Raising a lower bound a few operators at a time: some out-of-plane π electrons of Fe(CO)₃ with its C6–O7 bond stretched to 2.00 Å

Fe(CO)₃, trigonal planar at the metal, with its C6–O7 bond stretched from 1.15 to 2.00 Å. Bond lengths in Å: C2–O3, C4–O5 1.15. We keep 6 electrons in 6 atom-centred combinations of RHF/6-31G orbitals, and freeze the other 62. They are 1 = p(C2), 2 = p(O3), 3 = p(C4), 4 = p(O5), 5 = p(C6), 6 = p(O7).

Let a_p and b_p remove an up and a down electron from orbital p, and E_pq = a_p†a_q + b_p†b_q. Then H = Σ h_pq E_pq + ½ Σ (pq|rs) (E_pq E_rs − δ_qr E_ps) is defined by these rounded integrals, with h_pq = h_qp and (pq|rs) = (qp|rs) = (rs|pq). Any others are set to zero. That can drop small repulsion integrals, apart from their mean field, which we add to h. With that and the rounding, this H is only a model of the active space. Energies are in millihartree.
h11 = −1320, h22 = −1652, h33 = −1320, h44 = −1652, h55 = −932, h66 = −1523, h12 = −182, h13 = −15, h14 = 4, h15 = −16, h23 = 4, h24 = −1, h25 = 5, h34 = −182, h35 = −16, h45 = 5, h56 = −31
(11|11) = 637, (11|22) = 377, (11|33) = 168, (11|44) = 125, (11|55) = 166, (11|66) = 105, (22|22) = 840, (22|33) = 125, (22|44) = 101, (22|55) = 124, (22|66) = 89, (33|33) = 637, (33|44) = 377, (33|55) = 166, (33|66) = 105, (44|44) = 840, (44|55) = 124, (44|66) = 89, (55|55) = 603, (55|66) = 247, (66|66) = 775
(12|12) = 5, (34|34) = 5
(11|12) = −3, (11|13) = −2, (11|15) = −2, (11|34) = −2, (22|12) = −14, (33|12) = −2, (33|13) = −2, (33|34) = −3, (33|35) = −2, (44|34) = −14, (55|12) = −2, (55|15) = −2, (55|34) = −2, (55|35) = −2, (55|56) = −8, (66|56) = −9

E₀ is the lowest energy of this finite-basis H for 6 electrons with total spin 0. ⟨H⟩ is linear in the moments γ_pq = ⟨E_pq⟩ and Γ(pq|rs) = ⟨E_pq E_rs⟩ − δ_qr γ_ps, the spin-free one- and two-electron reduced density matrices (RDMs). As H is real, we can take the state to be real, with γ_pq = γ_qp and Γ(pq|rs) = Γ(rs|pq) = Γ(qp|sr). Minimizing ⟨H⟩ over all values of the moments that meet a chosen set of necessary conditions is a semidefinite program, and gives a lower bound (the variational 2-RDM method, or bootstrap).

Our operators are the excitations E_pq, the triplet excitations M_pq = √6 b_p†a_q, the singlet pairs S_pq = b_q a_p + b_p a_q, the triplet pairs T_pq = √6 a_q a_p, the hole pairs S† and T†, and c_p = √2 a_p and c†. The square roots only clear fractions. Averaging a state over all directions of its spin leaves γ and Γ unchanged, so we always do so, for trial states too. Then γ and Γ determine the averages of our operators' products. Normal ordering gives
⟨E_pq†E_rs⟩ = δ_pr γ_qs + Γ(qp|rs)
⟨M_pq†M_rs⟩ = 3δ_pr γ_qs − Γ(qp|rs) − 2Γ(qs|rp)
⟨S_pq†S_rs⟩ = Γ(pr|qs) + Γ(ps|qr)

The N-representability conditions that we impose are:
- Sum rules, two for the number of electrons and one for the total spin: Σ γ_pp = 6, Σ_r Γ(pq|rr) = 5γ_pq and Σ_r Γ(pr|rq) = −γ_pq.
- Box bounds: 0 ≤ γ_pp ≤ 2, 0 ≤ Γ(pp|qq) ≤ 4, and any other γ is within ±1 and Γ within ±2.
- ⟨A†A⟩ ≥ 0 for each single operator A above.
- The square O†O has ⟨O†O⟩ ≥ 0 for every real combination O of the operators in a chosen basis, so that their moment matrix ⟨A†B⟩ is positive semidefinite. It has a block for each type of operator, and the constant 1 counts as type E. Complete blocks give the P (S, T), Q (S†, T†) and G (E, M) conditions.

This H is small enough to diagonalize, so we do that first. To make a trial state, we take the main kets of the exact lowest state, and optimize and round their amplitudes. This trial state, which we don't normalize, gives an upper bound. In its kets, pq creates the singlet pair a_p†b_q† + a_q†b_p†, and pp creates a_p†b_p†.
ψ = 200|22 44 66⟩ + 174|12 44 66⟩ + 174|22 34 66⟩ + 148|12 34 66⟩ + 66|11 44 66⟩ + 66|22 33 66⟩ + 55|11 34 66⟩ + 55|12 33 66⟩ + 34|22 44 56⟩ + 29|12 44 56⟩ + 29|22 34 56⟩ + 24|12 34 56⟩ + 21|11 33 66⟩ + 11|11 44 56⟩ + 11|22 33 56⟩ + 9|11 34 56⟩ + 9|12 33 56⟩ + 3|11 33 56⟩ + 3|14 22 66⟩ + 3|23 44 66⟩ − 2|11 24 66⟩ + 2|12 45 66⟩ + 2|22 45 66⟩ − 2|24 33 66⟩ + 2|25 34 66⟩ + 2|25 44 66⟩ + |12 34 55⟩ + |12 44 55⟩
Its energy is U ≈ −6774.152, and its correlation energy, counted from the determinant of its most occupied natural orbitals, is 53. The orbitals hold 0.65, 1.35, 0.65, 1.35, 0.05 and 1.95 electrons. By the gap we mean U minus the lower bound, and by a gain or loss a rise or fall of the lower bound. We also solve with complete blocks beforehand, and use that bound and E₀ to judge our progress and decide when to stop.

We start from 36 operators, and add 8 by a quick search that, after each solve, takes the candidate with the highest estimated gain per operator. That gives this basis:
Complete blocks: S†, T
Block M: M55, M65
Block S: S11, S12, S22, S33, S34, S44
The bound is then −6798.17.

At each step we look for single operators or small groups that would rule out the current minimizer, and shortlist them, mainly by cheap estimates that use ψ. We try each candidate by solving again, and keep the one that raises the bound most per operator. Those that we show or work through are picked afterwards: the winner, and a sample that favours large gains and violations. Choices are made before rounding, and ties or very near ties are broken arbitrarily. Gains, losses and computed bounds follow from the rounded gaps, so a very small gain or loss shows as zero. Moments, matrix entries, weights and other diagnostics are each rounded from unrounded values, so they can disagree in the last digits, or show as zero when small. Numbers are computed in floating point unless they are called proved. Proved bounds are rounded outwards, and the windows between them come from the printed numbers, as do percentages. By the minimizer we mean the optimal moments, taken near their analytic centre if they aren't unique.

The dual solution is a certificate: it writes ⟨H⟩ as the bound plus nonnegative terms, such as weighted squares. A term's slack is its value in ψ, so the slacks add up to the gap and show where the bound, or ψ, falls short. In a tight certificate, an operator's square can therefore have a large weight only if the operator nearly annihilates ψ. A certificate's split into squares isn't unique, so squares that we quote in different places can come from different splits. If a square averages to −v at the minimizer, forcing it up to zero should raise the bound by about kv²/2, where k is its stiffness. A new operator often gains more than that, since it allows other squares too. One extra solve gives the stiffness of every square: 1/k = gᵀ(∇²Φ)⁻¹g, where g is the gradient of that average with respect to the independent moments, and Φ = −μ Σ log det is the interior-point solver's barrier, summed over the blocks and scalar inequalities, at the central path's point with μ = gap/200.

Step 1. The gap is 24.02. We try 32 candidates, and show 6.
Terms with most slack, taking at most one from each block: the square of S15† + S35† + 0.97 S13† − 0.67 S12† + … with weight 0.92 has 6; the square of T13 − 0.36 T25 + 0.36 T45 − 0.27 T36 + … with weight 5.5 has 3.5; the square of M65 + 0.94 M55 with weight 13 has 1.7.
The off-diagonal moments that lower the minimizer's energy most, relative to ψ, are γ56 = 0.61 (0.31 in ψ; coefficient −62 in ⟨H⟩, counting every term with this moment), γ15 = 0.20 (0.01 in ψ; coefficient −32 in ⟨H⟩) and γ35 = 0.20 (0.01 in ψ; coefficient −32 in ⟨H⟩).
add | lowest eigenvector of the enlarged matrix | eigenvalue −v | eigenvector's square in ψ | k | kv²/2 | gain
E23, E25 | 0.7 E23 + 0.7 E25 | −0.36 | 0.12 | 29 | 1.9 | 1.23
E41, E45 | 0.7 E41 + 0.7 E45 | −0.36 | 0.12 | 29 | 1.9 | 1.23
M56 | 0.7 M65 + 0.7 M55 − 0.1 M56 | −0.057 | 0.0004 | 640 | 1.0 | 1.16
S13 | 0.7 S13 − 0.5 S11 − 0.5 S33 + 0.2 S12 + … | −1.0 | 0.10 | 4.8 | 2.4 | 3.67
S55 | 0.7 S55 + 0.4 S11 + 0.4 S33 − 0.3 S12 + … | −2.5 | <0.01 | 0.21 | 0.66 | 0.28
T16†, T56† | 0.9 T56† + 0.4 T16† | −0.23 | 0.017 | 41 | 1.1 | 1.59
We keep S13, which takes a singlet pair from p(C2) and p(C4). The new certificate has S13 in the square of S11 + S33 − 0.8 S22 − 0.48 S13 + …, with weight 7.0.

Step 2. The gap is 20.35. We try 31 candidates, and show 13.
(a) The minimizer has Γ(11|15) = 0.32 (0.00 in ψ; coefficient −4 in ⟨H⟩), Γ(11|11) = 0.08, Γ(11|55) = 0.17 and Γ(15|51) = 0.08. For O = S11 − 0.9 S15,
⟨O†O⟩ = 2Γ(11|11) + 0.81[Γ(11|55) + Γ(15|51)] − 3.6Γ(11|15) = 0.16 + 0.20 − 1.15 = −0.79, against 0.17 in ψ.
Adding S15 would give the enlarged matrix the lowest eigenvalue −0.70, whose eigenvector's square has stiffness 2.2, which suggests a gain of 0.54. It gains 2.48.
(b) The minimizer has Γ(33|36) = −0.13 (0.00 in ψ; coefficient 0 in ⟨H⟩) and Γ(16|33) = 0.16 (0.00 in ψ; coefficient 0 in ⟨H⟩). For A = S33, B = S13, C = S36 and D = S34,
⟨A†A⟩ = 2Γ(33|33) = 0.16
⟨A†B⟩ = 2Γ(13|33) = 0.01, ⟨B†B⟩ = Γ(11|33) + Γ(13|31) = 0.04
⟨A†C⟩ = 2Γ(33|36) = −0.26, ⟨B†C⟩ = Γ(13|36) + Γ(16|33) = 0.29, ⟨C†C⟩ = Γ(33|66) + Γ(36|63) = 0.70
⟨A†D⟩ = 2Γ(33|34) = 0.43, ⟨B†D⟩ = Γ(13|34) + Γ(14|33) = 0.01, ⟨C†D⟩ = Γ(33|46) + Γ(34|63) = 0.26, ⟨D†D⟩ = Γ(33|44) + Γ(34|43) = 1.17
So O = A − 0.8B + 0.7C − 0.4D has ⟨O†O⟩ = −0.47, against 0.44 in ψ.
Adding S36 would give eigenvalue −0.25 and stiffness 11, so we expect 0.34. It gains 0.58.
(c) The minimizer has Γ(23|52) = −0.59 (0.00 in ψ; coefficient 0 in ⟨H⟩), γ33 = 0.67, γ35 = 0.18, γ55 = 0.33, Γ(23|32) = −0.67 and Γ(25|52) = −0.28. For O = E23 + 0.9 E25,
⟨O†O⟩ = [γ33 + Γ(23|32)] + 0.81[γ55 + Γ(25|52)] + 1.8[γ35 + Γ(23|52)] = 0.00 + 0.04 − 0.74 = −0.70, against 0.23 in ψ.
Adding E23 and E25 would give eigenvalue −0.39 and stiffness 33, so we expect 2.5. They gain 1.88.
Gains from other candidates: E41 and E42 → 1.14; M15 → 0.36; M15, M51 and M52 → 1.55; M35 → 0.36; M56 → 1.45; M61 → 0.62; S14 → 1.10; S35 → 2.48; S55 → 0.87; T36† and T56† → 1.51.
We keep S15, which takes a singlet pair from p(C2) and p(C6). Since S15 takes an electron from the nearly empty p(C6), it nearly annihilates ψ, and its square averages to only 0.017 there. The new certificate has S15 in the square of S11 − 0.97 S22 + 0.74 S12 − 0.23 S15 + …, with weight 17.

Step 3. The gap is 17.87. We try 30 candidates, and show 10.
Slack in each block or other part of the certificate, leaving out any that rounds to zero: single operators 2.0, M 1.7, S 0.4, S† 9.4, T 4.4.
Terms with most slack: the square of S22† − 0.84 S11† − 0.82 S24† + 0.67 S44† + … with weight 2.1 has 3.4; the square of T13 − 0.26 T25 − 0.22 T14 − 0.19 T15 + … with weight 9.2 has 2.0.
(a) The minimizer has Γ(23|52) = −0.55 (0.00 in ψ; coefficient 0 in ⟨H⟩), γ33 = 0.67, γ35 = 0.18, γ55 = 0.29, Γ(23|32) = −0.67 and Γ(25|52) = −0.29. For O = E23 + E25,
⟨O†O⟩ = [γ33 + Γ(23|32)] + [γ55 + Γ(25|52)] + 2[γ35 + Γ(23|52)] = 0.00 + 0.00 − 0.74 = −0.74, against 0.23 in ψ.
Adding E23 and E25 would give eigenvalue −0.37 and stiffness 25, so we expect 1.7. They gain 1.31.
(b) The minimizer has Γ(15|55) = 0.75 (0.00 in ψ; coefficient −4 in ⟨H⟩), Γ(11|55) = 0.15, Γ(15|51) = 0.08 and Γ(55|55) = 0. For O = S55 − 0.9 S15,
⟨O†O⟩ = 2Γ(55|55) + 0.81[Γ(11|55) + Γ(15|51)] − 3.6Γ(15|55) = 0.00 + 0.19 − 2.70 = −2.51, against 0.01 in ψ.
Adding S55 would give eigenvalue −2.4 and stiffness 0.59, so we expect 1.7. It gains 2.54.
(c) The minimizer has Γ(15|33) = −0.41 (0.00 in ψ; coefficient 0 in ⟨H⟩), Γ(13|35) = −0.41 (0.00 in ψ; coefficient 0 in ⟨H⟩), Γ(11|33) = 0.16 (0.42 in ψ), Γ(13|31) = −0.13, Γ(33|55) = 0.12 and Γ(35|53) = 0.06. For O = S13 + 0.9 S35,
⟨O†O⟩ = [Γ(11|33) + Γ(13|31)] + 0.81[Γ(33|55) + Γ(35|53)] + 1.8[Γ(13|35) + Γ(15|33)] = 0.03 + 0.15 − 1.48 = −1.30, against 0.23 in ψ.
Adding S35 would give eigenvalue −0.84 and stiffness 4.8, so we expect 1.7. It gains 3.69.
Gains from other candidates: E41 and E45 → 1.25; M15 → 2.20; M35 → 0.34; M51 and M52 → 2.11; M61 → 0.69; S25 → 0.53; S45 → 1.69.
We keep S35, which takes a singlet pair from p(C4) and p(C6). Since S35 takes an electron from the nearly empty p(C6), it nearly annihilates ψ, and its square averages to only 0.017 there. The new certificate has S35 in the square of S44 − 0.95 S33 − 0.79 S34 + 0.28 S35 + …, with weight 13.

Step 4. The gap is 14.18. We try 30 candidates, and show 11.
(a) The minimizer has Γ(55|56) = 0.265 (0.00 in ψ; coefficient −16 in ⟨H⟩), γ55 = 0.300, γ56 = 0.57, γ66 = 1.70, Γ(55|55) = 0, Γ(55|66) = 0.066, Γ(56|56) = −0.01 and Γ(56|65) = 0.07. For O = M55 + M65 − 0.2 M56,
⟨O†O⟩ = [3γ55 − 3Γ(55|55)] + [3γ55 − 2Γ(55|66) − Γ(56|65)] + 0.04[3γ66 − 2Γ(55|66) − Γ(56|65)] − 6Γ(55|56) − 0.4[3γ56 − 3Γ(55|56)] + 1.2Γ(56|56) = 0.900 + 0.698 + 0.196 − 1.590 − 0.366 − 0.012 = −0.174, against 0.009 in ψ.
Adding M56 would give eigenvalue −0.081 and stiffness 480, so we expect 1.6. It gains 1.83.
(b) The minimizer has Γ(15|35) = −0.64 (0.00 in ψ; coefficient 0 in ⟨H⟩), Γ(11|33) = 0.16 and Γ(13|31) = −0.12. For O = S13 + S55,
⟨O†O⟩ = [Γ(11|33) + Γ(13|31)] + 2Γ(55|55) + 4Γ(15|35) = 0.04 + 0.00 − 2.56 = −2.52, against 0.21 in ψ.
Adding S55 would give eigenvalue −1.9 and stiffness 0.093, so we expect 0.17. It gains 2.03.
(c) The minimizer has Γ(55|56) = 0.26 (0.00 in ψ; coefficient −16 in ⟨H⟩) and Γ(15|55) = 0.38 (0.00 in ψ; coefficient −4 in ⟨H⟩). For A = M55, B = M65 and C = M51,
⟨A†A⟩ = 3γ55 − 3Γ(55|55) = 0.90
⟨A†B⟩ = −3Γ(55|56) = −0.79, ⟨B†B⟩ = 3γ55 − 2Γ(55|66) − Γ(56|65) = 0.70
⟨A†C⟩ = 3γ15 − 3Γ(15|55) = −0.91, ⟨B†C⟩ = −3Γ(15|65) = −0.07, ⟨C†C⟩ = 3γ11 − 2Γ(11|55) − Γ(15|51) = 1.62
So O = A + 0.9B + 0.5C has ⟨O†O⟩ = −0.52, against 0.65 in ψ.
Adding M51 would give eigenvalue −0.26 and stiffness 3.0, so we expect 0.10. It gains 0.14.
Gains from other candidates: E41 and E42 → 0.44; M15 → 1.05; M15, M21 and M35 → 2.57; M15 and M35 → 2.56; M15, M53 and M54 → 2.06; S23 → 0.69; S45 → 0.86; T26† and T46† → 0.19.
We keep S55, which takes a singlet pair from p(C6).

Step 5. The gap is 12.15. We try 31 candidates, and show 9.
Terms with most slack: the square of M65 + 0.82 M55 with weight 19 has 1.9; the square of T13 − 0.19 T24 − 0.1 T23 − 0.1 T14 + … with weight 14 has 1.8; the square of S56† + 0.27 S66† + 0.22 S55† − 0.03 S44† + … with weight 85 has 1.1.
(a) The minimizer has Γ(55|56) = 0.19 (0.00 in ψ; coefficient −16 in ⟨H⟩), Γ(55|55) = 0, Γ(55|66) = 0.08 and Γ(56|65) = 0.08. For O = S55 − 0.8 S56,
⟨O†O⟩ = 2Γ(55|55) + 0.64[Γ(55|66) + Γ(56|65)] − 3.2Γ(55|56) = 0.00 + 0.10 − 0.61 = −0.51, against 0.063 in ψ.
Adding S56 would give eigenvalue −0.34 and stiffness 14, so we expect 0.81. It gains 4.21.
(b) The minimizer has Γ(55|56) = 0.191 (0.00 in ψ; coefficient −16 in ⟨H⟩), γ55 = 0.232, γ56 = 0.53, γ66 = 1.77, Γ(55|55) = 0, Γ(55|66) = 0.075 and Γ(56|56) = −0.01. For O = M55 + M65 − 0.2 M56,
⟨O†O⟩ = [3γ55 − 3Γ(55|55)] + [3γ55 − 2Γ(55|66) − Γ(56|65)] + 0.04[3γ66 − 2Γ(55|66) − Γ(56|65)] − 6Γ(55|56) − 0.4[3γ56 − 3Γ(55|56)] + 1.2Γ(56|56) = 0.696 + 0.466 + 0.203 − 1.146 − 0.407 − 0.012 = −0.200, against 0.009 in ψ.
Adding M56 would give eigenvalue −0.10 and stiffness 420, so we expect 2.1. It gains 2.33.
Gains from other candidates: M21 → 0.00; M25 → 0.01; M35 → 0.23; M44 → 0.00; M63 → 0.15; S14 → 0.63; T26† and T46† → 0.12.
We keep S56, which takes a singlet pair from p(C6) and p(O7). The new certificate has S56 in the square of S55 − 0.17 S56 + 0.03 S22 + 0.03 S44 + …, with weight 98.

Step 6. The gap is 7.94. We try 22 candidates, and show 9.
Slack by part: single operators 0.4, S 0.6, S† 2.8, T 4.1.
Terms with most slack: the square of T13 − 0.18 T23 − 0.18 T14 − 0.13 T12 + … with weight 12 has 2.2; the square of S24† − 0.81 S22† − 0.81 S44† + 0.6 S11† + … with weight 10 has 0.5.
add | eigenvector | −v | in ψ | k | kv²/2 | gain
E11, E21, E22, E33 | 0.7 E22 − 0.5 E21 − 0.5 E33 − 0.2 E11 | −0.19 | 0.10 | 69 | 1.2 | 2.05
M11, M12 | 0.7 M11 − 0.7 M12 + 0.2 M55 − 0.09 M65 | −0.088 | 0.0059 | 310 | 1.2 | 0.81
M33, M34 | 0.7 M33 − 0.7 M34 + 0.2 M55 − 0.09 M65 | −0.088 | 0.0059 | 310 | 1.2 | 0.81
M43, M44 | 0.9 M43 − 0.3 M44 − 0.1 M55 + … | −0.083 | 0.0028 | 310 | 1.1 | 0.76
M56 | 0.7 M55 + 0.7 M65 − 0.1 M56 | −0.0078 | 0.0020 | 370 | 0.01 | 0.02
M61 | 0.9 M61 − 0.5 M65 + 0.1 M55 | −0.033 | 0.039 | 38 | 0.02 | 0.03
S14 | 0.8 S13 − 0.4 S14 − 0.3 S15 − 0.2 S35 + … | −0.078 | 0.023 | 42 | 0.13 | 0.40
S23 | 0.8 S13 − 0.4 S23 − 0.3 S35 − 0.2 S15 + … | −0.078 | 0.023 | 42 | 0.13 | 0.40
S66 | 0.8 S56 − 0.4 S15 − 0.4 S35 − 0.1 S66 + … | −0.048 | 0.010 | 280 | 0.32 | 0.43
We keep E11, E21, E22 and E33. The operator E22 − 1.5 E21 takes an electron from the antibonding combination of p(O3) and p(C2), φ2 − 1.5φ1 (where φ_p is orbital p), which holds only 0.05 electrons. So its square averages to only 0.24 in ψ, against 2.1 for E22 alone. The new certificate has E22 in the square of E21 − 0.92 E22 + 0.35 E11 + 0.2 E33, with weight 18.

Step 7. The gap is 5.89. We try 31 candidates, and show 9.
add | eigenvector | −v | in ψ | k | kv²/2 | gain
E12 | 0.6 E22 − 0.5 E11 − 0.5 E21 + 0.3 E12 + … | −0.027 | 0.016 | 4300 | 1.6 | 0.97
E66 | 0.6 E21 + 0.6 E11 − 0.4 E66 + 0.3 E33 + … | −0.020 | 0.040 | 190 | 0.04 | 0.11
M25, M53, M54 | 0.7 M25 + 0.6 M53 − 0.4 M54 + 0.07 M55 + … | −0.79 | 0.10 | 0.086 | 0.03 | 0.04
M33, M34 | 0.8 M33 − 0.7 M34 − 0.06 M65 + 0.05 M55 | −0.082 | 0.0014 | 420 | 1.4 | 0.77
S16 | 0.6 S12 − 0.5 S22 + 0.5 S15 − 0.1 S16 + … | −0.0062 | 0.015 | 290 | 0.01 | 0.05
S23 | 0.7 S55 − 0.6 S23 + 0.4 S13 − 0.1 S35 + … | −0.43 | 0.063 | 0.32 | 0.03 | 0.31
S45 | 0.7 S33 − 0.6 S45 + 0.3 S35 + 0.2 S55 + … | −0.025 | 0.0086 | 6.0 | <0.01 | 0.05
S46 | 0.8 S35 − 0.4 S44 + 0.3 S34 − 0.08 S46 + … | −0.0067 | 0.014 | 400 | 0.01 | 0.04
S66 | 0.8 S56 − 0.4 S15 − 0.4 S35 − 0.2 S66 + … | −0.048 | 0.0084 | 310 | 0.36 | 0.44
We keep E12, which moves an electron from p(O3) to p(C2). The operator E12 − 1.5 E11 takes an electron from the antibonding combination of p(O3) and p(C2), φ2 − 1.5φ1, which holds only 0.05 electrons. So its square averages to only 0.28 in ψ, against 1.9 for E12 alone. The new certificate has E12 in the square of E21 + 0.97 E11 − 0.96 E22 − 0.42 E12 + 0.22 E33, with weight 15, and its cross terms with E12 supply −2.7 of the coefficient −4 of Γ(12|33) in ⟨H⟩.

Step 8. The gap is 4.92. We try 30 candidates, and show 8.
Slack by part: single operators 0.74, E 0.22, S 0.59, S† 1.61, T 1.76.
Terms with most slack: the square of T36 − 0.78 T15 − 0.75 T16 − 0.69 T46 + … with weight 1.3 has 0.6; the square of S44† + 0.93 S22† − 0.65 S56† − 0.61 S33† + … with weight 20 has 0.38; the square of S55 − 0.19 S56 + 0.1 S35 + … with weight 84 has 0.26.
add | eigenvector | −v | in ψ | k | kv²/2 | gain
E55 | 0.6 E21 + 0.6 E55 − 0.5 E22 + 0.3 E11 + … | −0.038 | 0.020 | 330 | 0.24 | 0.36
E63 | 0.7 E63 + 0.4 E21 − 0.4 E22 + 0.4 E11 + … | −0.19 | 0.012 | 0.62 | 0.01 | 0.04
E66 | 0.8 E11 − 0.4 E66 − 0.2 E12 + 0.2 E33 + … | −0.028 | 0.033 | 760 | 0.30 | 0.27
M25, M53, M54 | 0.7 M25 + 0.6 M53 − 0.4 M54 + 0.06 M55 + … | −1.1 | 0.10 | 0.046 | 0.03 | 0.05
M33, M34 | 0.7 M33 − 0.7 M34 + 0.1 M65 | −0.078 | 0.0011 | 180 | 0.55 | 0.49
S23 | 0.7 S55 − 0.6 S23 + 0.3 S13 − 0.1 S56 + … | −0.58 | 0.080 | 0.16 | 0.03 | 0.15
S66 | 0.8 S56 − 0.4 S15 − 0.3 S55 − 0.2 S66 + … | −0.045 | 0.0084 | 310 | 0.31 | 0.42
T16†, T26† | 0.9 T26† + 0.5 T16† | −0.12 | 0.004 | 20 | 0.14 | 0.13
We keep S66, which takes a singlet pair from p(O7). To see why S56 and S66 go together, note that S56|12 34 56⟩ = S66|12 34 66⟩. These kets have amplitudes 24 and 148 in ψ, so they cancel in S56 − 0.16 S66. Its square averages to 0.0004 in ψ, against 0.10 for S56 alone.

Step 9. The gap is 4.50. We try 31 candidates, and show 10.
(a) The minimizer has Γ(25|35) = 0.20 (0.00 in ψ; coefficient 0 in ⟨H⟩), Γ(22|33) = 0.90, Γ(23|32) = −0.47 and Γ(55|55) = 0.00. For O = S55 − 0.6 S23,
⟨O†O⟩ = 2Γ(55|55) + 0.36[Γ(22|33) + Γ(23|32)] − 2.4Γ(25|35) = 0.00 + 0.15 − 0.48 = −0.33, against 0.16 in ψ.
Adding S23 would give eigenvalue −0.36 and stiffness 0.18, so we expect 0.01. It gains 0.21.
(b) The minimizer has Γ(22|55) = 0.13 (0.07 in ψ) and Γ(12|55) = 0.00 (0.05 in ψ; coefficient −4 in ⟨H⟩). For A = E21, B = E55, C = E22 and D = E11,
⟨A†A⟩ = γ11 + Γ(12|21) = 1.231
⟨A†B⟩ = Γ(12|55) = 0.000, ⟨B†B⟩ = γ55 + Γ(55|55) = 0.068
⟨A†C⟩ = γ12 + Γ(12|22) = 1.538, ⟨B†C⟩ = Γ(22|55) = 0.127, ⟨C†C⟩ = γ22 + Γ(22|22) = 2.110
⟨A†D⟩ = Γ(11|12) = 0.21, ⟨B†D⟩ = Γ(11|55) = 0.03, ⟨C†D⟩ = Γ(11|22) = 0.57, ⟨D†D⟩ = γ11 + Γ(11|11) = 0.74
So O = A + B − 0.9C + 0.3D has ⟨O†O⟩ = −0.086, against 0.083 in ψ.
Adding E55 would give eigenvalue −0.033 and stiffness 380, so we expect 0.21. It gains 0.30.
Gains from other candidates: E36 → 0.00; E64 → 0.00; E66 → 0.25; M25 → 0.00; M43 and M44 → 0.49; M61 → 0.01; S14 → 0.19; S24 → 0.29.
We keep E55, which counts the electrons in p(C6). The new certificate has E55 in the square of E21 − 0.95 E22 + 0.86 E11 + 0.18 E55 + …, with weight 15.

In tables, O combines the new operators, and perhaps some already in the basis, so that its square has a negative average at the minimizer.

Steps 10 to 23, showing only what we keep:
step | gap | add | O | ⟨O†O⟩ | in ψ | gain
10 | 4.20 | E66 | E55 − 0.9 E11 + 0.9 E66 − 0.85 E22 | −0.063 | 0.0071 | 0.96
11 | 3.24 | E43 | E33 + 0.9 E43 − 0.8 E22 − 0.4 E12 | −0.060 | 0.068 | 0.24
12 | 3.00 | E34 | E33 + 0.9 E11 + 0.8 E21 − 0.8 E66 − 0.5 E34 | −0.037 | 0.12 | 0.33
13 | 2.670 | E31 | E11 + E22 − E66 − 0.7 E55 + 0.3 E31 | −0.047 | 0.041 | 0.317
14 | 2.353 | E41 | E41 − 0.6 E33 + 0.5 E31 − 0.5 E43 + 0.5 E66 | −0.13 | 0.076 | 0.329
15 | 2.024 | E23 | E11 + 0.8 E21 − 0.7 E23 − 0.7 E66 | −0.051 | 0.15 | 0.287
16 | 1.737 | S25 | S25 + 0.9 S11 − 0.5 S12 | −0.70 | 0.062 | 0.277
17 | 1.460 | 1 | E33 + 0.58 E43 − 0.2 E34 + 0.1 E55 − 0.04 E21 − 0.96 | −0.0014 | 0.0011 | 0.123
18 | 1.337 | S45 | S33 + S45 − 0.5 S34 | −0.42 | 0.050 | 0.140
19 | 1.197 | E25 | E25 − 0.9 E33 − 0.6 E43 + 0.5 E66 + 0.2 E34 | −0.042 | 0.037 | 0.136
20 | 1.061 | E45 | E45 − 0.6 E11 − 0.5 E21 + 0.4 E66 | −0.036 | 0.034 | 0.164
21 | 0.897 | E35 | E35 + 0.8 E45 − 0.6 E11 − 0.6 E21 + 0.4 E66 | −0.041 | 0.047 | 0.075
22 | 0.822 | E65 | E65 + 0.46 E11 − 0.33 E66 + 0.16 E21 − 0.14 E12 | −0.0043 | 0.0026 | 0.068
23 | 0.754 | E15 | E15 + 0.9 E25 − 0.5 E33 − 0.5 E43 + 0.4 E66 | −0.028 | 0.026 | 0.100

With 26 operators added, the bound is −6774.806 and the gap is 0.654. We stop here to keep the program small.

To judge what completing one block would gain, we can add up kv²/2 over the negative eigenvectors that it would have at the last minimizer:
block | lowest eigenvalue | Σ kv²/2 | gain
E | −0.13 | 0.030 | 0.272
M | −0.21 | 0.033 | 0.320
S | −0.11 | 0.011 | 0.139
T† | −0.20 | 0.007 | 0.274
Completing every block, which gives all of P, Q and G, would leave a gap of 0.269. Adding the T1 and T2 conditions as well, ⟨O†O + OO†⟩ ≥ 0 for every cubic O, would leave 0.238.

A cheaper search takes the candidate with the highest score per operator at each step, without trying the others. Let −v be the lowest eigenvalue that the candidate's block would have at the minimizer, and s the average in ψ of that eigenvector's square. To offset the factors √6, we divide the violations in blocks M, T and T† by 3 before comparing them. From the same start, each score picks up to 13 operators, and stops sooner if it finds no candidate that fits. These are its picks, and the gap after each:
By the violation v: S55 → 23.74; S13 → 19.48; S15 → 15.33; S35 → 12.15; S56 → 7.94; S14 → 7.54; S24 → 7.41; S45 → 7.32; S25 → 7.22; S23 → 6.96; E11, E43 and E44 → 5.29.
By the relative violation v/(v + s): S55 → 23.74; M56 → 22.55; S15 → 19.25; S35 → 13.87; S56 → 10.33; S13 → 7.92; S66 → 7.51; S14 → 7.23; S16 → 6.96; S25 → 6.90; S45 → 6.81; S46 → 6.73; S36 → 6.73.
By their product v²/(v + s): S55 → 23.74; S13 → 19.48; S35 → 15.33; S15 → 12.15; S56 → 7.94; S14 → 7.54; S23 and S24 → 7.12; S25 → 7.05; S45 → 6.96; E11, E43 and E44 → 5.29.
The search above left 3.24 after 13 operators.

The sum-of-squares certificate for the conditions that we chose, rounded to rational numbers and verified in exact arithmetic, proves E₀ ≥ −6774.807. These are some of its main squares:
weight | operator | slack
230 | E22 + 0.47 E11 + 0.4 E66 − 2.63 + … | 0.03
133 | E33 + 0.58 E43 + 0.42 E55 − 2.04 + … | 0.06
110 | E11 + 0.6 E21 + 0.3 E55 − 1.47 + … | 0.05
51 | S33 − 0.86 S34 + 0.42 S44 + 0.1 S12 + … | 0.01
34 | S34† + 0.86 S33† − 0.13 S12† − 0.11 S11† + … | 0.02
25 | S12† + 0.86 S11† + 0.05 S15† + 0.03 S56† + … | 0.02
The sum E11 + E22 counts the electrons in p(C2) and p(O3) together, and that number fluctuates much less than its parts: its variance is 0.0003 in ψ, against 0.31 for E22 alone.

With the trial state, we have proved −6774.807 ≤ E₀ ≤ −6774.152, a window of 0.655, or 1.2% of ψ's correlation energy. Our earlier diagonalization gave E₀ ≈ −6774.390, so the lower bound is off by 0.417 and the upper by 0.238.